Testing a bound from the variance for a linear rotor in an axial field

(a) A linear rotor has H = L² + V with V = (1/4) cos θ, in units of its rotational constant. E₀ is its lowest energy with L_z = 2. Writing ψ = f(θ) sin²θ e^(2iϕ) turns H into −∇² + V on f, where ∇²f = f″ + 5f′ cot θ, with weight sin⁵θ, and V gains the constant 6. With c = cos θ ∈ [−1, 1] and the constant 6 included, V = c/4 + 6. The state f = 1 + c has mean energy η and variance σ². Let C = η − σ²/6, which is Temple's formula with the free problem's first spacing. Prove or refute the claim E₀ ≥ C.
(b) As in (a), with V = 2 cos θ (which becomes 2c + 6).
(c) As in (a), with V = 9 cos θ (which becomes 9c + 6).

Bounds are rounded outwards (lower ones down, upper ones up), and in the proof C is rounded towards E₀. Gaps and percentages come from the rounded numbers as printed.

(a) For f = 1 + c, (H − 7)f = c²/4 + 21c/4 − 1. Averaging over the normalized measure, ⟨cⁿ⁺²⟩/⟨cⁿ⟩ = (n + 1)/(n + 7) and odd moments vanish, so ⟨c²⟩ = 1/7 and ⟨c⁴⟩ = 1/21. Then
  ‖f‖² = ⟨c² + 2c + 1⟩ = 1/7 + 1 = 8/7
  (f, (H − 7)f) = ⟨c³/4 + 11c²/2 + 17c/4 − 1⟩ = 11/14 − 1 = −3/14
  ‖(H − 7)f‖² = ⟨c⁴/16 + 21c³/8 + 433c²/16 − 21c/2 + 1⟩ = 1/336 + 433/112 + 1 = 409/84
so η = 7 + (−3/14)/(8/7) = 109/16 and σ² = (409/84)/(8/7) − (3/16)² = 3245/768. So C = 109/16 − (3245/768)/6 = 28147/4608 > 6.10828. Temple's inequality would need a proof that the rest of the spectrum in this sector lies above 109/16 + 6 = 205/16.

Take f = 1 − c/4, so that f′ = (1/4) sin θ. Averaging over the normalized measure, ⟨cⁿ⁺²⟩/⟨cⁿ⟩ = (n + 1)/(n + 7) and odd moments vanish, so ⟨c²⟩ = 1/7. Then
  norm = ⟨c²/16 − c/2 + 1⟩ = 1/112 + 1 = 113/112
  kinetic = ⟨−c²/16 + 1/16⟩ = −1/112 + 1/16 = 3/56
  potential = ⟨c³/64 + c²/4 − 11c/4 + 6⟩ = 1/28 + 6 = 169/28
and E₀ ≤ (3/56 + 169/28)/(113/112) = 682/113 < 6.03540. That is less than C, so the claim is false.

A valid lower bound. For real W(θ), integrating ‖f′ + Wf‖² by parts gives H = A†A + U, with A = d/dθ + W and U = V + div W − W², where div W = W′ + 5W cot θ. As A†A ≥ 0, E₀ ≥ inf U, and a number lies under U if the difference can be written with no negative term. With W = a sin θ, U = a²c² + (6a + 1/4)c + 6 − a², and inf U is largest near a = −0.0417. For W = −(1/24) sin θ,
  div W = −c/4 and W² = 1/576 − c²/576
  U = c²/576 + 3455/576
  U − 3455/576 = c²/576 ≥ 0
so E₀ ≥ 3455/576 > 5.99826.

So 5.99826 ≤ E₀ ≤ 6.03540, a gap of 0.59% of the height above the bottom of the well (6.25). Numerically (uncertified) E₀ ≈ 5.998512. On the same scale the lower bound misses it by 0.0040%, and the upper by 0.59%. C ≈ 6.108290 lies above the numerical E₀ by 1.8% of that scale. The next level in this sector is near 12.0, against η ≈ 6.81.

(b) For f = 1 + c, (H − 7)f = 2c² + 7c − 1. Averaging over the normalized measure, ⟨cⁿ⁺²⟩/⟨cⁿ⟩ = (n + 1)/(n + 7) and odd moments vanish, so ⟨c²⟩ = 1/7 and ⟨c⁴⟩ = 1/21. Then
  ‖f‖² = ⟨c² + 2c + 1⟩ = 1/7 + 1 = 8/7
  (f, (H − 7)f) = ⟨2c³ + 9c² + 6c − 1⟩ = 9/7 − 1 = 2/7
  ‖(H − 7)f‖² = ⟨4c⁴ + 28c³ + 45c² − 14c + 1⟩ = 4/21 + 45/7 + 1 = 160/21
so η = 7 + (2/7)/(8/7) = 29/4 and σ² = (160/21)/(8/7) − (1/4)² = 317/48. So C = 29/4 − (317/48)/6 = 1771/288 > 6.149. Temple's inequality would need a proof that the rest of the spectrum in this sector lies above 29/4 + 6 = 53/4.

Take f = 1 − c/2, so that f′ = (1/2) sin θ. Averaging over the normalized measure, ⟨cⁿ⁺²⟩/⟨cⁿ⟩ = (n + 1)/(n + 7) and odd moments vanish, so ⟨c²⟩ = 1/7. Then
  norm = ⟨c²/4 − c + 1⟩ = 1/28 + 1 = 29/28
  kinetic = ⟨−c²/4 + 1/4⟩ = −1/28 + 1/4 = 3/14
  potential = ⟨c³/2 − c²/2 − 4c + 6⟩ = −1/14 + 6 = 83/14
and E₀ ≤ (3/14 + 83/14)/(29/28) = 172/29 < 5.932. That is less than C, so the claim is false.

A valid lower bound. With W = a sin θ, U = a²c² + (6a + 2)c + 6 − a², and inf U is largest near a = −0.329. For W = −(1/3) sin θ,
  div W = −2c and W² = 1/9 − c²/9
  U = c²/9 + 53/9
  U − 53/9 = c²/9 ≥ 0
so E₀ ≥ 53/9 > 5.888.

So 5.888 ≤ E₀ ≤ 5.932, a gap of 0.56% of the height above the bottom of the well (7.91). Numerically (uncertified) E₀ ≈ 5.9054. On the same scale the lower bound misses it by 0.22%, and the upper by 0.34%. C ≈ 6.1493 lies above the numerical E₀ by 3.1% of that scale. The next level in this sector is near 12.0, against η ≈ 7.25.

(c) For f = 1 + c, (H − 9)f = 9c² + 12c − 3. Averaging over the normalized measure, ⟨cⁿ⁺²⟩/⟨cⁿ⟩ = (n + 1)/(n + 7) and odd moments vanish, so ⟨c²⟩ = 1/7 and ⟨c⁴⟩ = 1/21. Then
  ‖f‖² = ⟨c² + 2c + 1⟩ = 1/7 + 1 = 8/7
  (f, (H − 9)f) = ⟨9c³ + 21c² + 9c − 3⟩ = 3 − 3 = 0
  ‖(H − 9)f‖² = ⟨81c⁴ + 216c³ + 90c² − 72c + 9⟩ = 27/7 + 90/7 + 9 = 180/7
so η = 9 and σ² = (180/7)/(8/7) = 45/2. So C = 9 − (45/2)/6 = 21/4 = 5.25. Temple's inequality would need a proof that the rest of the spectrum in this sector lies above 9 + 6 = 15.

Take f = 1 − c, so that f′ = sin θ. Averaging over the normalized measure, ⟨cⁿ⁺²⟩/⟨cⁿ⟩ = (n + 1)/(n + 7) and odd moments vanish, so ⟨c²⟩ = 1/7. Then
  norm = ⟨c² − 2c + 1⟩ = 1/7 + 1 = 8/7
  kinetic = ⟨−c² + 1⟩ = −1/7 + 1 = 6/7
  potential = ⟨9c³ − 12c² − 3c + 6⟩ = −12/7 + 6 = 30/7
and E₀ ≤ (6/7 + 30/7)/(8/7) = 9/2 = 4.5. That is less than C, so the claim is false.

A valid lower bound. With W = (bc + a) sin θ, U = b²c⁴ + 2abc³ + (a² − b² + 7b)c² + (−2ab + 6a + 9)c − a² − b + 6, and inf U is largest near a = −1.38 and b = −0.176. For W = (−9c/50 − 139/100) sin θ,
  div W = −63c²/50 − 417c/50 + 9/50 and W² = −81c⁴/2500 − 1251c³/2500 − 18997c²/10000 + 1251c/2500 + 19321/10000
  U = 81c⁴/2500 + 1251c³/2500 + 6397c²/10000 + 399c/2500 + 42479/10000
  U − 127/30 = (c + 1/6)²[(c + 1)(81c/2500 + 1143/2500) + 678/96875] + (2209/193750)(c − 18/47)² ≥ 0
so E₀ ≥ 127/30 > 4.233.

So 4.233 ≤ E₀ ≤ 4.500, a gap of 2.0% of the height above the bottom of the well (13.3). Numerically (uncertified) E₀ ≈ 4.2733. On the same scale the lower bound misses it by 0.30%, and the upper by 1.7%. C = 5.25 lies above the numerical E₀ by 7.3% of that scale. The next level in this sector is near 11.8, against η ≈ 9.00.